Which solvable potential comes closest to the Lorentzian-screened Coulomb potential?

In the continuum in three dimensions, H = −½∇² + V(r) in atomic units, with V(r) = −1/(r(1 + 0.02r²)). With n radial nodes, bound the levels (n = 0, ℓ = 0), (n = 1, ℓ = 0), (n = 1, ℓ = 1) and (n = 2, ℓ = 0) by pointwise comparison with solvable potentials. Errors, in brackets, are relative to the binding energy.

Bounds are rounded outwards (lower ones down, upper ones up). Errors and the gap come from the printed numbers.

Let U be V plus the centrifugal term. If U − W ≥ c everywhere, min–max puts each level above c plus W's level, and U − W ≤ c puts it below. Each c is proved in interval arithmetic, for rounded parameters. Only some of the forms tried are listed. On each side the last is the best, leaving aside any that barely improves on a simpler one. Errors are measured from the middle of the node count's interval.

For n = 0, ℓ = 0, U = −1/(r(1 + 0.02r²)), and a validated node count gives −0.47284 < E < −0.47283.
- The Coulomb form, W = ½[s(s − 1)/r² − b/r], has the level ½[−b²/(2n + 2s)²]. With s = 1 and b = 2: W = −1/r and U − W ≥ 0, tightest at r = 0 and ∞. Adding ½[−(2/2)²] ≈ −0.5000 gives E ≥ −0.500 (5.7%).
- Kratzer, with s = 0.99 and b = 1.97: W = −0.00495/r² − 0.985/r and U − W ≥ −0.0003, tightest at r ≈ 0.50 and ∞. Adding ½[−(1.97/1.98)²] ≈ −0.4950 gives E ≥ −0.496 (4.9%).
- The Eckart form, W = ½[s(s − 1)α²/sinh²(αr) − bα coth(αr)], has the level ½[−b²/(2n + 2s)² − α²(n + s)²] if b > 2α(n + s)². With α = 0.038, s = 1 and b = 2.03: W = −0.03857 coth(0.038r) and U − W ≥ 0.0348, tightest at r ≈ 0.87. Adding ½[−(2.03/2)² − 0.038²] ≈ −0.51583 gives E ≥ −0.4811 (1.7%).
- Coulomb, with s = 1 and b = 2: W = −1/r and U − W ≤ 0.0708, tightest at r ≈ 7.1. Adding ½[−(2/2)²] ≈ −0.5000 gives E ≤ −0.429 (9.3%).
- Kratzer, with s = 1.03 and b = 2.13: W = 0.01545/r² − 1.065/r and U − W ≤ 0.0802, tightest at r ≈ 0.52 and 6.1. Adding ½[−(2.13/2.06)²] ≈ −0.5346 gives E ≤ −0.454 (4.0%).
- The trigonometric Rosen–Morse form, W = ½[s(s − 1)α²/sin²(αr) − bα cot(αr)], has the level ½[−b²/(2n + 2s)² + α²(n + s)²] inside a wall at π/α. With α = 0.22, s = 1 and b = 2: W = −0.22 cot(0.22r) and U − W ≤ 0.00447, tightest at r ≈ 1.8. Adding ½[0.22² − (2/2)²] ≈ −0.47580 gives E ≤ −0.4713 (0.32%).
The gap is 2.1%. This is how far the two best curves lie from U:
r | 0.28 | 0.65 | 1.3 | 2.3 | 3.6
probability inside r | 2% | 15% | 50% | 85% | 98%
Eckart, below | 0.0245 | 0.0015 | 0.0025 | 0.0144 | 0.0283
trigonometric Rosen–Morse, above | 0.0034 | 0.0021 | 0.0004 | 0.0006 | 0.0080

For n = 1, ℓ = 0, U = −1/(r(1 + 0.02r²)), and a validated node count gives −0.06167 < E < −0.06166.
- Eckart, with α = 0.097, s = 1 and b = 2.29: W = −0.111065 coth(0.097r) and U − W ≥ 0.10984, tightest at r ≈ 3.1 and 25. Adding ½[−(2.29/4)² − 0.194²] ≈ −0.18270 gives E ≥ −0.0729 (18%).
- Coulomb, with s = 1 and b = 2: W = −1/r and U − W ≤ 0.07072, tightest at r ≈ 7.1. Adding ½[−(2/4)²] ≈ −0.12500 gives E ≤ −0.0542 (12%).
- Kratzer, with s = 1.03 and b = 2.13: W = 0.01545/r² − 1.065/r and U − W ≤ 0.08019, tightest at r ≈ 6.1. Adding ½[−(2.13/4.06)²] ≈ −0.13762 gives E ≤ −0.0574 (6.9%).

For n = 1, ℓ = 1, U = −1/(r(1 + 0.02r²)) + 1/r², and a validated node count gives −0.001518 < E < −0.001517.
- Eckart, with α = 0.12, s = 2 and b = 2.48: W = 0.0144/sinh²(0.12r) − 0.1488 coth(0.12r) and U − W ≥ 0.147683, tightest at r ≈ 18. Adding ½[−(2.48/6)² − 0.36²] ≈ −0.150222 gives E ≥ −0.00254 (67%).
- Eckart, with α = 0.12, s = 2.12 and b = 2.57: W = 0.01709568/sinh²(0.12r) − 0.1542 coth(0.12r) and U − W ≤ 0.154274, tightest at r ≈ 8.7 and 74. Adding ½[−(2.57/6.24)² − 0.3744²] ≈ −0.154902 gives E ≤ −0.00062 (59%).

For n = 2, ℓ = 0, U = −1/(r(1 + 0.02r²)), and a validated node count gives −0.003023 < E < −0.003022.
- Eckart, with α = 0.11, s = 1 and b = 2.4: W = −0.132 coth(0.11r) and U − W ≥ 0.129696, tightest at r ≈ 4.0 and 19. Adding ½[−(2.4/6)² − 0.33²] ≈ −0.134450 gives E ≥ −0.00476 (57%).
- Eckart, with α = 0.1, s = 1.03 and b = 2.14: W = 0.0001545/sinh²(0.1r) − 0.107 coth(0.1r) and U − W ≤ 0.107057, tightest at r ≈ 10 and ∞. Adding ½[−(2.14/6.06)² − 0.303²] ≈ −0.1082568 gives E ≤ −0.00119 (61%).

By these comparisons, the step from (n = 2, ℓ = 0) up to (n = 1, ℓ = 1) is between −0.0014 and 0.0042, which leaves their order open.